Beyond T2 with three-electron density matrices: oxirene (C₂H₂O) with C–O at 1.8 Å, (8e, 8o)

The model geometry is planar C2v, with these bond lengths in Å: C1–C2 1.27; each C–O 1.48; C1–H1, C2–H2 1.08. Angle: H1–C1–C2 162°. From there C1–O and C2–O are set to 1.8 Å, with the other exactly given coordinates fixed. H is the Coulomb Hamiltonian of 8 electrons in the 8 natural orbitals of a ¹A₁ CASSCF/cc-pVDZ solution, with 7 inner orbitals (4 a₁, 1 b₁, 2 b₂) kept full. This finite model is defined by its integrals in double precision, and its lower bounds say nothing about the continuum.

Orbitals (C2v labels; main atomic weights):
1 (a₁): σ(C1–C2); C 2p 61%, C 2s 35%
2 (b₁): π(C1–C2); C 2p 99%
3 (b₂): mixed; O 2p 79%, C 2p 17%
4 (a₁): σ(C–O); C 2p 53%, O 2p 43%
5 (a₁): σ*(C–O); O 2p 54%, C 2p 37%
6 (b₂): σ*(C–O); C 2p 66%, O 2p 21%
7 (a₂): π*(C1–C2); C 2p 99%
8 (b₂): σ*(C1–C2); C 2s 59%, C 2p 36%

The determinant Φ with occupations |22220000⟩ lies at −151.5328 hartree. E is H's lowest singlet eigenvalue, in millihartree (mEh) from there, and −E will be called the correlation energy. How much of the gap that the two-electron conditions leave do the four three-electron conditions close, and which of them matter?

Energy bounds are rounded outwards (lower ones down, upper ones up). The gaps and percentages that follow come from the printed numbers, except the last sentence's shares, which are rounded to add up to 100%.

⟨H⟩ is linear in the one- and two-electron density matrices (the moments), so its minimum under conditions that every state obeys is a lower bound, here certified in interval arithmetic. The minimizing moments are called the optimum. With annihilators a, occupations n = a†a and their total N, ⟨B†B⟩ ≥ 0 for any linear combination B of monomials aa (D), a†a† (Q) or a†a (G). For aaa (T1) or a†aa (T2), the three-electron terms cancel in ⟨B†B + BB†⟩ ≥ 0. The moments are spin-invariant, and obey the sum rules ⟨X(N − 8)⟩ = ⟨XS_z⟩ = 0 for X = 1 or a†a.

Full CI (480 ¹A₁ functions) gives a state Ψ with the leading weights |22220000⟩ 0.871, |22111100⟩ 0.034, |20220020⟩ 0.023, |22202000⟩ 0.020, |22020200⟩ 0.012, |21210110⟩ 0.0082. Ψ proves E ≤ −172.230 and is numerically exact, so a lower bound's gap to that is its own slack. With two-electron moments alone:
conditions | E ≥ | gap | gap over −E | seconds
DQG | −192.8 | 20.57 | 12% | 0.2
DQG+T1 | −181.24 | 9.01 | 5.2% | 0.3
DQG+T1+T2 | −174.33 | 2.10 | 1.2% | 2.0

T1 and T2 each ask only that a sum of two squares be positive. With three-electron moments as further unknowns, each square can be held positive alone: ⟨B†B⟩ ≥ 0 for B of type aaa (D3) and a†a†a† (Q3), which add up to T1, and a†aa (E3) and a†a†a (F3), which add up to T2. The sum rules, now also with X = a†a†aa, tie the 56 electron triples to the 28 pairs. The unknowns grow from 334 to 4,418, and the new conditions are matrices of these sizes, by spatial symmetry.
operators | a₁ | a₂ | b₁ | b₂
D3, Q3, spin 1/2 | 47 | 37 | 37 | 47
D3, Q3, spin 3/2 | 13 | 15 | 15 | 13
E3, F3, spin 1/2 | 144 | 112 | 112 | 144
E3, F3, spin 3/2 | 60 | 52 | 52 | 60

Each line below adds some of them to DQG+T1+T2. An eigenvalue is the least value of a condition's mean square over B with coefficients of norm 1, and the last column has those below −10⁻⁵ of the conditions left out, at the optimum found. That optimum is uncertified. Its three-electron moments do not enter ⟨H⟩ and need not be unique, so one violated inequality can sometimes be mended at no cost, even where the whole condition cannot.
added | E ≥ | gap over −E | share of the DQG+T1+T2 gap closed | seconds | eigenvalues
D3 and Q3 | −174.33 | 1.2% | 0% | 47 | E3 −0.011, F3 −0.013
E3 | −172.848 | 0.36% | 71% | 56 | D3 −0.00014, Q3 −0.0010, F3 −0.0024
F3 | −172.853 | 0.36% | 70% | 53 | D3 −0.0017, Q3 −0.00011, E3 −0.0026
E3 and F3 | −172.449 | 0.13% | 90% | 61 | D3 −0.00013, Q3 −0.00006
all four | −172.436 | 0.12% | 90% | 63 | –

With D3 and Q3, the optimum violates F3, for example on orbitals 3 [mixed], 4 [σ(C–O)], 5 [σ*(C–O)] and 7 [π*(C1–C2)]. Take B₁ = a†₃↑a†₅↑a₇↓ and B₂ = a†₃↑a†₄↑a₇↓.
rounded mean of | Ψ | optimum
B₁†B₁ = (1−n₃↑)(1−n₅↑)n₇↓ = n₇↓ − n₃↑n₇↓ − n₅↑n₇↓ + n₃↑n₅↑n₇↓ | 0.00086 | 0.00029
B₂†B₂ = (1−n₃↑)(1−n₄↑)n₇↓ | 0.00017 | 0.00016
B₁†B₂ = −(1−n₃↑)n₇↓a†₄↑a₅↑ | −0.00002 | −0.00046
In the last column the cross term's size exceeds the Cauchy–Schwarz limit √(0.00029×0.00016) = 0.00022. For B = B₁ + B₂, ⟨B†B⟩ = 0.00029 + 0.00016 − 2×0.00046 = −0.00047, against 0.00099 in Ψ. T2 lets this pass, because the optimum's ⟨BB†⟩ is about 0.92, which makes up for it. Imposing this 2×2 block alone gains next to nothing.

With E3, the optimum violates F3, for example on orbitals 1 [σ(C1–C2)], 2 [π(C1–C2)], 3 [mixed], 4 [σ(C–O)] and 7 [π*(C1–C2)]. Take B₁ = a†₄↑a†₇↑a₇↓, B₂ = a†₂↑a†₄↑a₂↓ and B₃ = a†₁↑a†₃↑a₃↓.
rounded mean of | Ψ | optimum
B₁†B₁ = (1−n₄↑)(1−n₇↑)n₇↓ = n₇↓ − n₄↑n₇↓ − n₇↑n₇↓ + n₄↑n₇↑n₇↓ | 0.00330 | 0.00334
B₂†B₂ = (1−n₂↑)n₂↓(1−n₄↑) | 0.00151 | 0.00162
B₃†B₃ = (1−n₁↑)(1−n₃↑)n₃↓ | 0.00020 | 0.00001
B₁†B₂ = −(1−n₄↑)a†₂↑a†₇↓a₇↑a₂↓ | 0.00206 | 0.00212
B₁†B₃ = a†₇↓a₇↑a₄↑a†₁↑a†₃↑a₃↓ = a†₁↑a†₃↑a†₇↓a₇↑a₄↑a₃↓ | −0.00001 | 0.00003
B₂†B₃ = a†₂↓a₄↑a₂↑a†₁↑a†₃↑a₃↓ = a†₁↑a†₂↓a†₃↑a₄↑a₃↓a₂↑ | −0.00001 | −0.00026
For B = B₁ − 2B₂ − 3B₃, the last column gives ⟨B†B⟩ = 0.00334 + 4×0.00162 + 9×0.00001 − 4×0.00212 − 6×0.00003 − 12×0.00026 = −0.00187, against 0.00284 in Ψ. T2 lets this pass, because the optimum's ⟨BB†⟩ is about 0.20, which makes up for it. Imposing this 3×3 block alone gains next to nothing.

With F3, the optimum violates E3, for example on orbitals 5 [σ*(C–O)] and 8 [σ*(C1–C2)]. For B = a†₅↓a₈↑a₅↑, B†B = n₅↑(1−n₅↓)n₈↑ = n₅↑n₈↑ − n₅↑n₅↓n₈↑ has the mean 0.00022 in Ψ, but −0.00005 in that optimum. T2 lets this pass, because the optimum's ⟨BB†⟩ is about 0.021, which makes up for it. Imposing this inequality alone gains next to nothing.

The optima can be compared with Ψ. In this selection, n with no arrow counts both spins, and S is an orbital's spin.
rounded mean of | Ψ | all four | DQG+T1+T2 | DQG
n₁ | 1.982 | 1.982 | 1.982 | 1.978
n₂ | 1.926 | 1.925 | 1.923 | 1.906
n₃ | 1.921 | 1.920 | 1.917 | 1.899
n₄ | 1.896 | 1.896 | 1.892 | 1.885
n₅ | 0.094 | 0.095 | 0.099 | 0.117
n₆ | 0.088 | 0.088 | 0.091 | 0.102
n₇ | 0.073 | 0.074 | 0.076 | 0.091
n₈ | 0.019 | 0.020 | 0.020 | 0.023
a†₇↑a†₇↓a₂↓a₂↑ | −0.156 | −0.156 | −0.158 | −0.160
a†₅↑a†₅↓a₄↓a₄↑ | −0.142 | −0.142 | −0.144 | −0.177
a†₆↑a†₆↓a₃↓a₃↑ | −0.115 | −0.115 | −0.117 | −0.156
S₄·S₅ | −0.019 | −0.020 | −0.019 | −0.018
S₃·S₆ | −0.019 | −0.019 | −0.020 | −0.016

So −172.436 ≤ E ≤ −172.230. The three-electron conditions divide the gap by about 2.10/0.206 = 10, for 32 times the run time. What is left is the sum of the certificate's squares in Ψ. In the one found, before rounding, E3 holds 50%, F3 holds 45%, Q3 holds 3% and the others 2%.